A lower bound worked in full for cyanoallene (C₄H₃N), (4e, 4o)

The model geometry is Cs, with these bond lengths in Å: C1–C2 1.29; C2–C3 1.30; C3–C4 1.41; C4–N 1.15; C1–H1, C1–H2 1.08; C3–H3 1.08. Angles: C1–C2–C3 180°, C3–C4–N 180°, C4–C3–C2 122°, H3–C3–C2 123°, H1–C1–C2 122°. Dihedrals: C4–C3–C1–H1 90°, H3–C3–C1–H1 −90°. H is the Coulomb Hamiltonian of 4 electrons in the 4 natural orbitals of a ¹A′ CASSCF/cc-pVDZ solution, with 15 inner orbitals (12 a′, 3 a″) kept full.

Orbitals (Cs labels; main atomic weights):
1 (a′): σ(C1–C2); C1 2p 37%, C2 2p 31%, C2 2s 19%
2 (a′): π(C1–C2); C1 2p 51%, C2 2p 48%
3 (a′): π*(C1–C2); C1 2p 49%, C2 2p 48%
4 (a′): σ*(C1–C2); C2 2s 34%, C1 2p 25%, C1 2s 24%

With E_pq = Σ_σ a†_pσ a_qσ, and leaving out the constant energy of the nuclei and inner orbitals, H = Σ h_pq E_pq + ½ Σ (pq|rs)(E_pq E_rs − δ_qr E_ps). The integrals below, rounded to whole millihartrees (mEh), define this finite model, whose lower bounds say nothing about the continuum. Those not related to them by permutation symmetry are zero.
h₁₁ = −2629, h₂₂ = −1902, h₃₃ = −1616, h₄₄ = −1351, h₁₂ = 1, h₂₃ = −10, h₂₄ = −1, h₃₄ = −1
(11|11) = 751, (22|22) = 471, (33|33) = 528, (44|44) = 695, (11|22) = 530, (11|33) = 537, (11|44) = 695, (22|33) = 486, (22|44) = 527, (33|44) = 557
(12|12) = 63, (13|13) = 23, (14|14) = 147, (23|23) = 144, (24|24) = 38, (34|34) = 60
(11|14) = −3, (11|23) = 10, (12|13) = 8, (12|24) = −4, (12|34) = −56, (13|24) = −29, (13|34) = −8, (14|22) = 1, (14|23) = −116, (14|33) = −3, (14|44) = 13, (22|23) = −1, (23|33) = 3, (23|44) = −2, (24|34) = 4

Enclose its lowest singlet energy E by a trial state and a certificate short enough to check.

Energy bounds are rounded outwards (lower ones down, upper ones up), and floors on eigenvalues and the certificate's constant are rounded down. Gaps come from the printed energies.

The determinant Φ with occupations |2200⟩ has E₀ = 2h₁₁ + 2h₂₂ + (11|11) + (22|22) + 4(11|22) − 2(12|12) = −5846. These orthogonal functions have its spin:
E₃₂²Φ/2, with coupling to Φ (23|23) = 144, lies −2h₂₂ + 2h₃₃ − (22|22) + (33|33) − 4(11|22) + 4(11|33) + 2(12|12) − 2(13|13) = 737 above it
E₃₂E₄₁Φ, with squared norm 4 and coupling to Φ −2(13|24) + 4(14|23) = −406
E₄₁²Φ/2, with coupling to Φ (14|14) = 147
On Φ and these, H − E₀ has the lower triangle [0; 144, 737; −406, −352, 7516; 147, 0, −352, 2538]. The coefficients 1, −0.16, 0.04, −0.05 give E ≤ −5846 − 50.1086/1.0345 ≤ −5894.43. Full CI, which is numerically exact, gives E ≤ −5898.964, so the correlation energy E₀ − E is 52.964 mEh.

On 4 electrons, H is a sum over pairs of K = (h + h′)/3 + v, where h and h′ act on the pair's two electrons and v is their repulsion. A singlet has on average 3 singlet and 3 triplet pairs. Each costs at least K's lowest eigenvalue for its spin (the D condition). The normalized pair 11 has 2×(−2629)/3 + 751 = −1001.7, and 12 has (−2629 − 1902)/3 + 530 ± 63. Here are K's blocks, as rounded lower triangles, each with a floor on its eigenvalues that was proved by exact elimination.
Singlet 11, 12, 13, 14, 22, 23, 24, 33, 34, 44: [−1001.7; 0.5, −917.3; 0, 14.7, −855.0; −4.2, −0.3, −0.3, −484.7; 63.0, 0.5, 0, −5.7, −797.0; 11.3, 0, 0.3, −85.0, −6.1, −542.7; 0, −3.0, −172.0, 0.3, −0.5, −0.3, −519.3; 23.0, 0, 0, −11.3, 144.0, −0.5, 0, −549.3; 0, −145.0, −11.0, 0, 0, −0.3, −1.3, −0.5, −372.0; 147.0, 0, 0, 18.4, 38.0, 5.7, −0.5, 60.0, −0.5, −205.7] ≥ −1042.0
Triplet 12, 13, 14, 23, 24, 34: [−1043.3; −1.3, −901.0; −0.3, −0.3, −778.7; 0, 0.3, −27.0, −830.7; −5.0, 60.0, 0.3, −0.3, −595.3; 87.0, −5.0, 0, 0.3, −9.3, −492.0] ≥ −1056.8
So E ≥ −3×1042.0 − 3×1056.8 = −6296.4, a gap of 750% of the correlation energy.

Holes give the Q condition. The full shell has the Fock elements F₁₁ = −2629 + 751 + 2×530 − 63 + 2×537 − 23 + 2×695 − 147 = 1413, F₂₂ = −1902 + 471 + 2×530 − 63 + 2×486 − 144 + 2×527 − 38 = 1410, F₃₃ = −1616 + 528 + 2×537 − 23 + 2×486 − 144 + 2×557 − 60 = 1845, F₄₄ = −1351 + 695 + 2×695 − 147 + 2×527 − 38 + 2×557 − 60 = 2657, F₁₂ = 1, F₁₄ = 18, F₂₃ = −4, F₂₄ = −1 and F₃₄ = −1, and the energy tr(h + F) = −173. Its 4 holes have −F for h and the same repulsion, and form 3 singlet and 3 triplet pairs.
Singlet 11, 12, 13, 14, 22, 23, 24, 33, 34, 44: [−191.0; −0.5, −348.0; 0, 19.3, −526.0; −12.7, 0.3, 0.3, −514.7; 63.0, −0.5, 0, −5.7, −469.0; 11.3, 0, −0.3, −85.0, 0.5, −455.0; 0, −9.0, −172.0, −0.3, 0.5, 0.3, −790.7; 23.0, 0, 0, −11.3, 144.0, 6.1, 0, −702.0; 0, −145.0, −17.0, 0, 0, 0.3, 3.3, 0.5, −883.7; 147.0, 0, 0, 9.9, 38.0, 5.7, 0.5, 60.0, 0.5, −1076.3] ≥ −1108.2
Triplet 12, 13, 14, 23, 24, 34: [−474.0; 3.3, −572.0; 0.3, 0.3, −808.7; 0, −0.3, −27.0, −743.0; 1.0, 60.0, −0.3, 0.3, −866.7; 87.0, 1.0, 0, −0.3, −4.7, −1003.7] ≥ −1017.8
So E ≥ −173 − 3×1108.2 − 3×1017.8 = −6551.0, a gap of 1231%.

Subtracting squares first does better. Let γ_pq = ⟨E_pq⟩ and Γ_pq,rs = Σ_στ ⟨a†_pσ a†_qτ a_sτ a_rσ⟩ = Γ_qp,sr = Γ_rs,pq in a real state, so that ⟨H⟩ = Σ h_pq γ_pq + ½ Σ (pr|qs) Γ_pq,rs. ‖B‖² is ⟨B†B⟩ summed over any spin components, P†_pq = a†_p↑a†_q↓ + a†_q↑a†_p↓ (one term if p = q), and σ_pq = a†_p σ a_q with Pauli's matrices.
s₁ = ‖E₁₂ − 0.51E₄₃‖² = γ₂₂ + 0.2601γ₃₃ + Γ₁₂,₂₁ + 0.2601Γ₃₄,₄₃ − 1.02Γ₁₃,₂₄
s₂ = ‖σ₁₂ + 0.64σ₃₄ − 0.2σ₂₁‖² = 0.12γ₁₁ + 3γ₂₂ + 1.2288γ₄₄ − 2.08Γ₁₂,₁₂ − 1.04Γ₁₂,₂₁ − 0.8192Γ₃₄,₃₄ − 0.4096Γ₃₄,₄₃ + 1.2Γ₁₁,₂₂ + 0.256Γ₁₃,₂₄ + 0.512Γ₁₃,₄₂ − 1.28Γ₁₄,₂₃ − 2.56Γ₁₄,₃₂
s₃ = ‖E₁₄ − 0.65E₂₃ − 0.21E₃₂ + 0.14E₄₁‖² = 0.0196γ₁₁ + 0.0441γ₂₂ + 0.4225γ₃₃ + γ₄₄ + 1.0196Γ₁₄,₄₁ + 0.4666Γ₂₃,₃₂ + 0.28Γ₁₁,₄₄ − 0.602Γ₁₂,₄₃ − 1.3588Γ₁₃,₄₂ + 0.273Γ₂₂,₃₃
s₄ = ‖σ₁₂ + 0.26σ₁₃ − 0.02σ₄₂‖² = 3.0012γ₂₂ + 0.2028γ₃₃ + 1.56γ₂₃ − 2Γ₁₂,₁₂ − Γ₁₂,₂₁ − 0.1352Γ₁₃,₁₃ − 0.0676Γ₁₃,₃₁ − 0.0008Γ₂₄,₂₄ − 0.0004Γ₂₄,₄₂ − 1.04Γ₁₂,₁₃ + 0.04Γ₁₂,₂₄ − 0.52Γ₁₂,₃₁ + 0.0104Γ₁₂,₃₄ + 0.08Γ₁₂,₄₂ + 0.0208Γ₁₂,₄₃
s₅ = ‖E₁₃ + 0.09E₂₁‖² = 0.0081γ₁₁ + γ₃₃ + 0.0081Γ₁₂,₂₁ + Γ₁₃,₃₁ + 0.18Γ₁₁,₂₃
s₆ = ‖σ₁₃ − 0.26σ₁₂ + 0.08σ₄₂‖² = 0.222γ₂₂ + 3γ₃₃ − 1.56γ₂₃ − 0.1352Γ₁₂,₁₂ − 0.0676Γ₁₂,₂₁ − 2Γ₁₃,₁₃ − Γ₁₃,₃₁ − 0.0128Γ₂₄,₂₄ − 0.0064Γ₂₄,₄₂ + 1.04Γ₁₂,₁₃ + 0.0416Γ₁₂,₂₄ + 0.52Γ₁₂,₃₁ − 0.16Γ₁₂,₃₄ + 0.0832Γ₁₂,₄₂ − 0.32Γ₁₂,₄₃
s₇ = ‖σ₄₄ + 0.78σ₃₃‖² = 1.8252γ₃₃ + 3γ₄₄ − 1.8252Γ₃₃,₃₃ − 1.56Γ₃₄,₃₄ − 3.12Γ₃₄,₄₃ − 3Γ₄₄,₄₄
s₈ = ‖P†₂₃ + 0.82P†₂₂ − 0.07P†₁₃‖² = 2.6822 − 0.0049γ₁₁ − 1.6724γ₂₂ − 1.0049γ₃₃ + 0.14γ₁₂ − 1.64γ₂₃ + 0.0049Γ₁₃,₁₃ + 0.0049Γ₁₃,₃₁ + 0.3362Γ₂₂,₂₂ + Γ₂₃,₂₃ + Γ₂₃,₃₂ − 0.1148Γ₁₃,₂₂ − 0.14Γ₁₃,₂₃ − 0.14Γ₁₃,₃₂ + 1.64Γ₂₂,₂₃
s₉ = ‖E₂₃ + 0.67E₁₄ + 0.1E₃₂ − 0.04E₄₁‖² = 0.0016γ₁₁ + 0.01γ₂₂ + γ₃₃ + 0.4489γ₄₄ + 0.4505Γ₁₄,₄₁ + 1.01Γ₂₃,₃₂ − 0.0536Γ₁₁,₄₄ + 0.054Γ₁₂,₄₃ + 1.332Γ₁₃,₄₂ + 0.2Γ₂₂,₃₃
s₁₀ = ‖P†₁₃ + 0.26P†₂₂ − 0.14P†₂₃‖² = 2.1068 − γ₁₁ − 0.0872γ₂₂ − 1.0196γ₃₃ + 0.28γ₁₂ + 0.0728γ₂₃ + Γ₁₃,₁₃ + Γ₁₃,₃₁ + 0.0338Γ₂₂,₂₂ + 0.0196Γ₂₃,₂₃ + 0.0196Γ₂₃,₃₂ + 0.52Γ₁₃,₂₂ − 0.28Γ₁₃,₂₃ − 0.28Γ₁₃,₃₂ − 0.0728Γ₂₂,₂₃

In ⟨H⟩ − 148.2s₁ − 46.8s₂ − 271s₃ − 2s₄ − 87s₅ − 34s₆ − 56.5s₇ − 9s₈ − 32s₉ − 3s₁₀, these coefficients change:
constant: −2.6822×9 − 2.1068×3 ≥ −30.47
γ₁₁: −2629 − 0.12×46.8 − 0.0196×271 − 0.0081×87 + 0.0049×9 − 0.0016×32 + 3 ≈ −2637.64
γ₂₂: −1902 − 148.2 − 3×46.8 − 0.0441×271 − 3.0012×2 − 0.222×34 + 1.6724×9 − 0.01×32 + 0.0872×3 ≈ −2201.11
γ₃₃: −1616 − 0.2601×148.2 − 0.4225×271 − 0.2028×2 − 87 − 3×34 − 1.8252×56.5 + 1.0049×9 − 32 + 1.0196×3 ≈ −2081.47
γ₄₄: −1351 − 1.2288×46.8 − 271 − 3×56.5 − 0.4489×32 ≈ −1863.37
γ₁₂: 2 − 0.14×9 − 0.28×3 = −0.1
γ₂₃: −20 − 1.56×2 + 1.56×34 + 1.64×9 − 0.0728×3 ≈ 44.46
Γ₁₂,₁₂: 530 + 2.08×46.8 + 2×2 + 0.1352×34 ≈ 635.94
Γ₁₂,₂₁: 63 − 148.2 + 1.04×46.8 + 2 − 0.0081×87 + 0.0676×34 ≈ −32.93
Γ₁₃,₁₃: 537 + 0.1352×2 + 2×34 − 0.0049×9 − 3 ≈ 602.23
Γ₁₃,₃₁: 23 + 0.0676×2 − 87 + 34 − 0.0049×9 − 3 ≈ −32.91
Γ₁₄,₄₁: 147 − 1.0196×271 − 0.4505×32 ≈ −143.73
Γ₂₂,₂₂: 235.5 − 0.3362×9 − 0.0338×3 ≈ 232.37
Γ₂₃,₂₃: 486 − 9 − 0.0196×3 ≈ 476.94
Γ₂₃,₃₂: 144 − 0.4666×271 − 9 − 1.01×32 − 0.0196×3 ≈ −23.83
Γ₂₄,₂₄: 527 + 0.0008×2 + 0.0128×34 ≈ 527.44
Γ₂₄,₄₂: 38 + 0.0004×2 + 0.0064×34 ≈ 38.22
Γ₃₃,₃₃: 264 + 1.8252×56.5 ≈ 367.12
Γ₃₄,₃₄: 557 + 0.8192×46.8 + 1.56×56.5 ≈ 683.48
Γ₃₄,₄₃: 60 − 0.2601×148.2 + 0.4096×46.8 + 3.12×56.5 ≈ 216.9
Γ₄₄,₄₄: 347.5 + 3×56.5 = 517
Γ₁₁,₂₂: 63 − 1.2×46.8 = 6.84
Γ₁₁,₂₃: 16 − 0.18×87 = 0.34
Γ₁₁,₄₄: 147 − 0.28×271 + 0.0536×32 ≈ 72.84
Γ₁₂,₁₃: 20 + 1.04×2 − 1.04×34 = −13.28
Γ₁₂,₂₄: −8 − 0.04×2 − 0.0416×34 ≈ −9.49
Γ₁₂,₃₁: 16 + 0.52×2 − 0.52×34 = −0.64
Γ₁₂,₃₄: −58 − 0.0104×2 + 0.16×34 ≈ −52.58
Γ₁₂,₄₂: 2 − 0.08×2 − 0.0832×34 ≈ −0.99
Γ₁₂,₄₃: −232 + 0.602×271 − 0.0208×2 + 0.32×34 − 0.054×32 ≈ −59.75
Γ₁₃,₂₂: 0.1148×9 − 0.52×3 ≈ −0.53
Γ₁₃,₂₃: 0.14×9 + 0.28×3 = 2.1
Γ₁₃,₂₄: −112 + 1.02×148.2 − 0.256×46.8 ≈ 27.18
Γ₁₃,₃₂: 0.14×9 + 0.28×3 = 2.1
Γ₁₃,₄₂: −232 − 0.512×46.8 + 1.3588×271 − 1.332×32 ≈ 69.65
Γ₁₄,₂₃: −112 + 1.28×46.8 ≈ −52.1
Γ₁₄,₃₂: −58 + 2.56×46.8 ≈ 61.81
Γ₂₂,₂₃: −2 − 1.64×9 + 0.0728×3 ≈ −16.54
Γ₂₂,₃₃: 144 − 0.273×271 − 0.2×32 ≈ 63.62
Sharing each, unrounded, among its equal moments gives new integrals, and a new K.
Singlet 11, 12, 13, 14, 22, 23, 24, 33, 34, 44: [−1007.43; −0.02, −1009.91; 0, 0.45, −1003.72; −4.24, −0.33, −0.33, −949.06; 6.84, −0.02, −0.37, −5.66, −1002.66; 0.24, 0, 2.08, 4.86, −1.22, −974.41; 0, −5.24, 48.42, −0.02, −0.47, −0.33, −789.17; 23.00, 0, 0, −11.31, 63.62, 14.72, 0, −653.40; 0, −56.16, −11.00, 0, 0, −0.33, 9.41, −0.47, −414.57; 72.84, 0, 0, 18.38, 38.00, 5.66, −0.47, 60.00, −0.47, −208.25] ≥ −1015.42
Triplet 12, 13, 14, 23, 24, 34: [−944.04; 1.09, −937.90; −0.33, −0.33, −661.61; 0, −0.02, −56.95, −926.76; −4.25, −21.23, −0.02, −0.33, −865.61; 3.58, −5.00, 0, 0.33, 1.41, −848.37] ≥ −944.44
So E ≥ −30.47 − 3×1015.42 − 3×944.44 = −5910.05, a gap of 21%, and with the short trial state −5910.05 ≤ E ≤ −5894.43.

What each square buys, with the weights optimized afresh each time:
square | E ≥ with those up to it | E ≥ with all but it
s₁ | −6169 | −6109
s₂ | −6025.5 | −6022.8
s₃ | −5934.5 | −6002.6
s₄ | −5926.1 | −5913.0
s₅ | −5923.6 | −5920.6
s₆ | −5919.2 | −5921.3
s₇ | −5914.3 | −5916.0
s₈ | −5911.8 | −5912.7
s₉ | −5910.2 | −5911.5
s₁₀ | −5909.5 | −5910.2

A semidefinite program over all squares of aa, a†a† and a†a (DQG) certifies −5900.063 (a gap of 2.1%, in 0.06 s). Adding T1 and T2′, the sums of two squares of cubic operators whose three-electron terms cancel, gives −5898.966 (within 0.002 mEh).